Band minimum with Rashba spin–orbit coupling, in an oblique lattice with plane group p1

A spin-½ particle in the infinite plane has H = p² + p₁σy − p₂σx + V, where p₁ and p₂ are the components of −i∇ along ∇x and across it (on the side of ∇y), and

V = −0.3 C₁ + 0.1 C₂ + 0.1 C₃
C₁ = cos x
C₂ = cos(x − y)
C₃ = sin(x + y)

The coordinates are the phases bᵢ·r of the cell's reciprocal basis, so ∇² = ∂x² + 0.5∂x∂y + 1.25∂y², with energies in units of ħ²b₁²/2m. Reciprocal vectors G = (h, j) have integer entries, and |G|² = h² + 0.5hj + 1.25j². Bound its least energy E₁ over all Bloch vectors. Γ is the point k = 0.

Bounds are rounded outwards (lower ones down, upper ones up), and squared distances are rounded up. Percentages come from the printed numbers.

Term by term V ≥ −(0.3×1 + 0.1×1 + 0.1×1) = −0.5, and subdividing the cell proves V ≥ v = −0.464. First bound E₀, the least energy of p² + V, whose eigenfunction is positive and so fully symmetric.

function | t = p² | mean square
f₁ = 1 | 0 | 1
f₂ = cos x | 1 | 1/2
f₃ = cos y | 1.25 | 1/2
f₄ = sin y | 1.25 | 1/2
f₅ = cos(x − y) | 1.75 | 1/2
f₆ = sin(x + y) | 2.75 | 1/2
f₇ = cos 2x | 4 | 1/2
f₈ = cos(2x − y) | 4.25 | 1/2
f₉ = sin(2x + y) | 6.25 | 1/2

C₁f₁ = f₂
C₂f₁ = f₅
C₃f₁ = f₆
Vf₁ = −0.3 f₂ + 0.1 f₅ + 0.1 f₆
C₁f₂ = (1/2) f₁ + (1/2) f₇
C₂f₂ = (1/2) f₃ + (1/2) f₈
C₃f₂ = (1/2) f₄ + (1/2) f₉
Vf₂ = −0.15 f₁ + 0.05 f₃ + 0.05 f₄ − 0.15 f₇ + 0.05 f₈ + 0.05 f₉

Orthogonal to f₁ and f₂, p² + V ≥ t + v ≥ 1 − 0.464 = 0.536. So E = −0.05 is a lower bound if the Schur complement of p² + V − E on f₁ and f₂ is nonnegative. Each other function lowers that by at most the product of its couplings over t + v − E, which leaves [[a, b], [b, c]], with
a = 0.05 − 0.005/1.336 − 0.005/2.336 ≥ 0.0441
c = 0.525 − 0.0025/0.836 − 0.01125/3.586 − 0.00125/3.836 − 0.00125/5.836 ≥ 0.5183
b = −0.15
As a > 0 and ac ≥ b², E₀ ≥ −0.05. From above, f₁ + u f₂ has energy (−0.3 u + 0.5 u²)/(1 + 0.5 u²), and u = 0.29 gives E₀ ≤ −0.043. More functions give −0.0482 ≤ E₀ ≤ −0.0481.

Without V the least energy is min [p² − |p|] = −0.25, so E₁ ≥ −0.714. Multiplying the minimizing spinor plane wave by that eigenfunction gives E₁ ≤ E₀ − 0.25 ≤ −0.298. Completing squares, H = (p₁ + 0.5σy)² + (p₂ − 0.5σx)² − 0.5 + V. A gauge field, even a matrix one, can't bring the kinetic energy below that of the spinor's modulus, so this diamagnetic inequality gives E₁ ≥ E₀ − 0.5 ≥ −0.549. Or give a share s of p² to the spin terms and the rest to V, and add the two parts' least energies. These rows include the best of s = 0.1, 0.2, …, 0.9:

s | spin part ≥ | lattice part ≥ | E₁ ≥
0.6 | −0.417 | −0.107 | −0.524
0.8 | −0.313 | −0.170 | −0.483

The equal energies at ±k (time reversal) leave 1/2 of the zone, a polygon with corners (5/38, −10/19), (−5/38, 10/19), (23/38, −8/19), (15/38, 8/19) and (15/38, −11/19). Keep 82 spinor waves, and use H ≥ p² − |p| − 0.464 on the rest, with |p| ≥ |G| − max |k|, in a Schur complement at energy 0.5, to get a lower matrix. Cut the domain into cells, and let μ be the lower matrix's least eigenvalue at k, which is at most the lowest band there. For any point c, μ − |k − c|² is concave in k, so its least value at the corners bounds the whole cell. With rounded entries, eight triangles give E₁ ≥ −0.420:

corners | μ there | c | squared distance to c | least difference
(0, 0), (−5/38, 10/19), (15/76, 4/19) | −0.173, −0.338, −0.322 | (0.02, 0.38) | 0.185, 0.039, 0.053 | −0.377
(5/38, −10/19), (0, 0), (5/19, −1/19) | −0.338, −0.173, −0.271 | (0.18, −0.34) | 0.051, 0.147, 0.123 | −0.394
(5/38, −10/19), (23/38, −8/19), (5/19, −1/19) | −0.338, −0.351, −0.271 | (0.35, −0.4) | 0.082, 0.064, 0.144 | −0.420
(5/38, −10/19), (23/38, −8/19), (15/38, −11/19) | −0.338, −0.351, −0.351 | (0.38, −0.47) | 0.073, 0.060, 0.015 | −0.411
(15/76, 4/19), (−5/38, 10/19), (15/38, 8/19) | −0.322, −0.338, −0.351 | (0.14, 0.47) | 0.081, 0.071, 0.062 | −0.413
(5/19, −1/19), (0, 0), (15/38, 8/19) | −0.271, −0.173, −0.351 | (0.33, 0.25) | 0.130, 0.229, 0.047 | −0.402
(5/19, −1/19), (1/2, 0), (15/38, 8/19) | −0.271, −0.302, −0.351 | (0.34, 0.24) | 0.125, 0.079, 0.049 | −0.400
(5/19, −1/19), (23/38, −8/19), (1/2, 0) | −0.271, −0.351, −0.302 | (0.56, −0.26) | 0.112, 0.031, 0.081 | −0.383

Ritz's value at about (0.417, 0.319), found by the bisection below, gives E₁ ≤ −0.358820. The slack is the distance to the best upper bound, as a share of E₀ − E₁ ≈ 0.311. Now bisect the worst cell repeatedly, each half keeping its parent's bound if that is better. Here the corner values and distances aren't rounded.

method | E₁ ≥ | slack | time
diamagnetic | −0.549 | 61% | –
sharing, s = 0.8 | −0.483 | 40% | –
three triangles | −0.688 | 106% | 20 ms
eight triangles | −0.416 | 18% | 73 ms
30 triangles | −0.3653 | 2.1% | 0.3 s
120 triangles | −0.358823 | 0.00096% | 1.1 s

So −0.358823 ≤ E₁ ≤ −0.358820. At Γ the band is at least −0.173, so the minimum isn't there. The spin terms gain between 1.24 and 1.25 times what they do without V. At other couplings:

spin–orbit terms times | E₀ − E₁ | without V | a near-best k
0.5 | [0.072, 0.073] | 0.063 | (−0.04, 0.23)
1 | [0.310, 0.311] | 0.250 | (0.42, 0.32)
1.5 | [0.664, 0.665] | 0.563 | (0.35, −0.44)